A ladder of bounds on the lowest ¹Σg⁺, ³Σu⁺ and ¹Σu⁺ levels of He₂H³⁺ (line, R = 0.8 bohr)

Two electrons move in the continuum around fixed nuclei: He(1), H and He(2) lie on a line in that order, with spacing R, where R = 0.8. In atomic units Ĥ = h₁ + h₂ + 1/r₁₂, with h = −∇²/2 − 2/r_He(1) − 1/r_H − 2/r_He(2). Energies omit the nuclear repulsion, 2·2/0.8 + 4/1.6 = 7.5. The point group is D∞h, of whose rotations about the z axis only multiples of 45° are used to sort the states. In each of the sectors ¹Σg⁺ (totally symmetric), ³Σu⁺ (transforming like z) and ¹Σu⁺, the levels are E₀ ≤ E₁ ≤ …, with each multiplet counted once. Enclose E₀.

Bounds are rounded outwards (lower ones and ρ down, upper ones up). Percentage gaps come from the printed numbers.

The simplest bound unites the centres. With the hydrogen-like g_A = −∇²/2 − 5/r_A, h = (2/5)g_He(1) + (1/5)g_H + (2/5)g_He(2), so dropping the repulsion and filling each g's shells gives at least −25 for singlets (1s²) and −15.625 for triplets (1s 2s). The states of h below −0.65 are counted by the eigenvalues above 1 of its Birman–Schwinger kernel. Expanding that in 1950 Sturmians, with a bound on the rest, shows that eigenvalue number 30 is at most 0.969, so there are only 29: 5×σg + 4×σu + 4×πu + 2×πg + 2×δg + δu + φu. Gaussian orbitals |i⟩ approximate those, and 2×σg + πg + σu + πu more allow for correlation. Bounds on their residuals prove h ≥ Σ eᵢ|i⟩⟨i| − 0.65(1 − P), where P projects on all 36. These are the main ones used below, with their radius about the centre of charge, their mean inverse distance from each kind of centre (which shows where they sit) and their e:

orbital | √⟨r²⟩ | ⟨1/r_He(1)⟩ | ⟨1/r_H⟩ | e
1σg | 0.860 | 1.38 | 1.67 | −5.024
1σu | 1.10 | 1.51 | 1.11 | −3.873
2σg | 1.90 | 0.74 | 0.95 | −1.969
3σg | 1.9 | 0.75 | 0.67 | −1.713
2σu | 2.6 | 0.55 | 0.49 | −1.467
3σu | 3.6 | 0.35 | 0.34 | −0.819

¹Σg⁺ has 7·8/2 (σg⊗σg) + 5·6/2 (σu⊗σu) + 5·6/2 (πu⊗πu) + 3·4/2 (πg⊗πg) + 2·3/2 (δg⊗δg) + 1·2/2 (δu⊗δu) + 1·2/2 (φu⊗φu) = 69 configurations. ³Σu⁺ has 7·5 (σg⊗σu) + 5·3 (πu⊗πg) + 2·1 (δg⊗δu) = 52 configurations. ¹Σu⁺ has 7·5 (σg⊗σu) + 5·3 (πu⊗πg) + 2·1 (δg⊗δu) = 52 configurations. Without repulsion a configuration has its bare energy, the sum of its e. A state with an electron outside P is only known to lie above −5.024 − 0.65 = −5.674, a ceiling on every bound from these orbitals. Bazley's projection restores part of the repulsion: by Cauchy–Schwarz, 1/r₁₂ is at least the operator that is (Q r₁₂ Q)⁻¹ on a set Q of configurations and 0 elsewhere, so that replacement lowers every level.

Alone in Q, a configuration is lifted by 1/⟨r₁₂⟩, which is less than its true ⟨1/r₁₂⟩, while the others stay at their bare energies. The lowest few are:

sector | configuration | bare | ⟨r₁₂⟩ | bare + 1/⟨r₁₂⟩ | ⟨1/r₁₂⟩
¹Σg⁺ | (1σg)² | −5.024 − 5.024 = −10.048 | 1.105 | −9.14 | 1.20
¹Σg⁺ | (1σu)² | −3.873 − 3.873 = −7.746 | 1.384 | −7.02 | 1.07
¹Σg⁺ | 1σg 2σg | −5.024 − 1.969 = −6.993 | 1.858 | −6.45 | 0.817
¹Σg⁺ | 1σg 3σg | −5.024 − 1.713 = −6.737 | 1.940 | −6.22 | 0.693
³Σu⁺ | 1σg 1σu | −5.024 − 3.873 = −8.897 | 1.578 | −8.26 | 0.719
³Σu⁺ | 1σg 2σu | −5.024 − 1.467 = −6.491 | 2.612 | −6.11 | 0.455
³Σu⁺ | 1σg 3σu | −5.024 − 0.819 = −5.843 | 3.447 | −5.55 | 0.339
³Σu⁺ | 1σu 2σg | −3.873 − 1.969 = −5.842 | 2.144 | −5.38 | 0.606
¹Σu⁺ | 1σg 1σu | −5.024 − 3.873 = −8.897 | 0.9567 | −7.85 | 1.40
¹Σu⁺ | 1σg 2σu | −5.024 − 1.467 = −6.491 | 2.598 | −6.11 | 0.512
¹Σu⁺ | 1σg 3σu | −5.024 − 0.819 = −5.843 | 3.446 | −5.55 | 0.342
¹Σu⁺ | 1σu 2σg | −3.873 − 1.969 = −5.842 | 1.814 | −5.29 | 0.770

With Q made of all configurations of the lowest orbitals (41 s in all), each sector's first two levels are bounded as follows:

orbitals | size of Q in ¹Σg⁺ | E₀ ≥ | E₁ ≥ | size of Q in ³Σu⁺ | E₀ ≥ | E₁ ≥ | size of Q in ¹Σu⁺ | E₀ ≥ | E₁ ≥
1 | 1 | −9.144 | −7.746 | 0 | −8.897 | −6.491 | 0 | −8.897 | −6.491
2 | 2 | −9.105 | −6.993 | 1 | −8.264 | −6.491 | 1 | −7.852 | −6.491
4 | 3 | −9.097 | −6.993 | 1 | −8.264 | −6.491 | 1 | −7.852 | −6.491
5 | 5 | −9.073 | −6.945 | 2 | −8.242 | −6.491 | 2 | −7.851 | −6.491
7 | 10 | −9.068 | −6.917 | 6 | −8.235 | −6.102 | 6 | −7.810 | −6.087
13 | 14 | −9.064 | −6.915 | 8 | −8.234 | −6.100 | 8 | −7.805 | −6.085
18 | 29 | −9.058 | −6.908 | 18 | −8.229 | −6.097 | 18 | −7.799 | −6.082
29 | 43 | −9.056 | −6.903 | 30 | −8.228 | −6.089 | 30 | −7.792 | −6.073
31 | 56 | −9.028 | −6.880 | 38 | −8.218 | −6.085 | 38 | −7.770 | −6.068
36 | 69 | −9.005 | −6.840 | 52 | −8.205 | −6.071 | 52 | −7.707 | −6.045

For a normalized ψ of K symmetrized correlated Gaussians, λ = ⟨Ĥ⟩ is an upper bound and r = (Ĥ − λ)ψ is the residual. If λ < ρ ≤ E₁, then (Ĥ − E₀)(Ĥ − ρ) ≥ 0, which gives Temple's E₀ ≥ λ − ‖r‖²/(ρ − λ). Even with half its kinetic energy, h is certified to stay above −7.1. So with T the electrons' kinetic energy and any s > 0, Ĥ + c ≥ (T + s)/2 for c = 14.2 + s/2. Dividing the product by Ĥ + c discounts the residual's short wavelengths, and gives the weighted bound E₀ ≥ λ − μ(ρ + c)/(ρ − λ) for a certified μ ≥ 2⟨r|(T + s)⁻¹|r⟩. Both norms are rounded up far enough to cover the rounding of λ.

¹Σg⁺ has ρ = −6.84, s = 2 and c = 15.2:

K | λ | ‖r‖² | μ | Temple's bound | weighted bound | seconds
4 | −8.895 | 7.19 | 0.143 | −12.40 | −9.477 | 0.3
8 | −8.943 | 4.88 | 0.0402 | −11.27 | −9.103 | 0.5
16 | −8.9571 | 2.43 | 0.00723 | −10.11 | −8.9857 | 1.2
32 | −8.95971 | 1.05 | 0.000962 | −9.456 | −8.96351 | 2.9
64 | −8.960023 | 0.390 | 7.72×10⁻⁵ | −9.144 | −8.960328 | 7.4
128 | −8.9600478 | 0.132 | 5.39×10⁻⁶ | −9.0224 | −8.9600691 | 23
256 | −8.96004932 | 0.0698 | 7.54×10⁻⁷ | −8.9930 | −8.96005230 | 81

In the last row ρ − λ = 2.12004932, so the weighted bound subtracts 7.54×10⁻⁷·8.36/2.12004932 ≤ 0.00000298.

³Σu⁺ has ρ = −6.071, s = 5 and c = 16.7:

K | λ | ‖r‖² | μ | Temple's bound | weighted bound | seconds
4 | −8.154 | 7.26 | 0.0748 | −11.64 | −8.536 | 0.2
8 | −8.183 | 3.64 | 0.0226 | −9.91 | −8.297 | 0.5
16 | −8.1935 | 2.16 | 0.00443 | −9.22 | −8.2157 | 1.0
32 | −8.19522 | 0.877 | 0.000481 | −8.609 | −8.19763 | 2.5
64 | −8.195408 | 0.424 | 3.83×10⁻⁵ | −8.395 | −8.195600 | 7.3
128 | −8.1954222 | 0.130 | 2.91×10⁻⁶ | −8.2567 | −8.1954368 | 24
256 | −8.19542305 | 0.0724 | 6.46×10⁻⁷ | −8.2296 | −8.19542629 | 79

In the last row ρ − λ = 2.12442305, so the weighted bound subtracts 6.46×10⁻⁷·10.629/2.12442305 ≤ 0.00000324.

¹Σu⁺ has ρ = −6.045, s = 5 and c = 16.7:

K | λ | ‖r‖² | μ | Temple's bound | weighted bound | seconds
4 | −7.560 | 6.79 | 0.101 | −12.05 | −8.271 | 0.3
8 | −7.595 | 4.58 | 0.0401 | −10.55 | −7.871 | 0.6
16 | −7.6128 | 2.53 | 0.00793 | −9.23 | −7.6667 | 1.2
32 | −7.61600 | 1.03 | 0.00117 | −8.272 | −7.62394 | 2.6
64 | −7.616440 | 0.451 | 9.60×10⁻⁵ | −7.904 | −7.617091 | 7.1
128 | −7.6164749 | 0.135 | 7.19×10⁻⁶ | −7.7024 | −7.6165237 | 21
256 | −7.61647727 | 0.0782 | 1.12×10⁻⁶ | −7.6663 | −7.61648487 | 76

In the last row ρ − λ = 1.57147727, so the weighted bound subtracts 1.12×10⁻⁶·10.655/1.57147727 ≤ 0.00000760.

Here are the lower bounds together. In brackets is each one's gap to the best upper bound, relative to the ionization energy (the ion's ground energy, from a separate trial function, less this level's upper bound: −5.023 + 8.960 = 3.937 for ¹Σg⁺, −5.023 + 8.195 = 3.172 for ³Σu⁺, −5.023 + 7.616 = 2.593 for ¹Σu⁺).

method | ¹Σg⁺ | ³Σu⁺ | ¹Σu⁺
united centres | −25 (407%) | −15.625 (234%) | −25 (670%)
bare | −10.048 (28%) | −8.897 (22%) | −8.897 (49%)
Bazley, one configuration | −9.144 (4.7%) | −8.264 (2.2%) | −7.852 (9.1%)
Bazley, 36 orbitals | −9.005 (1.1%) | −8.205 (0.30%) | −7.707 (3.5%)
Temple | −8.9930 (0.84%) | −8.2296 (1.1%) | −7.6663 (1.9%)
weighted | −8.96005230 (0.000076%) | −8.19542629 (0.00010%) | −7.61648487 (0.00029%)
E₀ ∈ | [−8.96005230, −8.96004932] | [−8.19542629, −8.19542305] | [−7.61648487, −7.61647727]

³Σu⁺ − ¹Σg⁺ is in [0.76462303, 0.76462925], and the first row whose bound on ³Σu⁺ proves that order is "bare". ¹Σu⁺ − ¹Σg⁺ is in [1.34356445, 1.34357503], and the first row whose bound on ¹Σu⁺ proves that order is "bare". Adding 7.5 for the centres puts ¹Σg⁺ above −1.461, at least 2.539 above separated ground-state He⁺ + He⁺ + H⁺ (−2 − 2 = −4). Adding 7.5 for the centres puts ³Σu⁺ above −0.696, at least 3.304 above separated ground-state He⁺ + He⁺ + H⁺. The lowest triplet is ³Σu⁺, as the same methods give ³Πu ≥ −6.675, ³Σg⁺ ≥ −6.440, ³Πg ≥ −5.976 and at least −5.859 in every other sector. The last trial functions have these means, which are not bounds (Σ runs over the electrons, and equivalent centres are averaged):

state | kinetic energy | r₁₂ | 1/r₁₂ | Σ1/r_He(1) | Σ1/r_H
¹Σg⁺ | 4.080 | 1.28 | 0.990 | 2.726 | 3.125
³Σu⁺ | 5.255 | 1.65 | 0.682 | 2.867 | 2.666
¹Σu⁺ | 4.621 | 1.13 | 1.164 | 2.674 | 2.707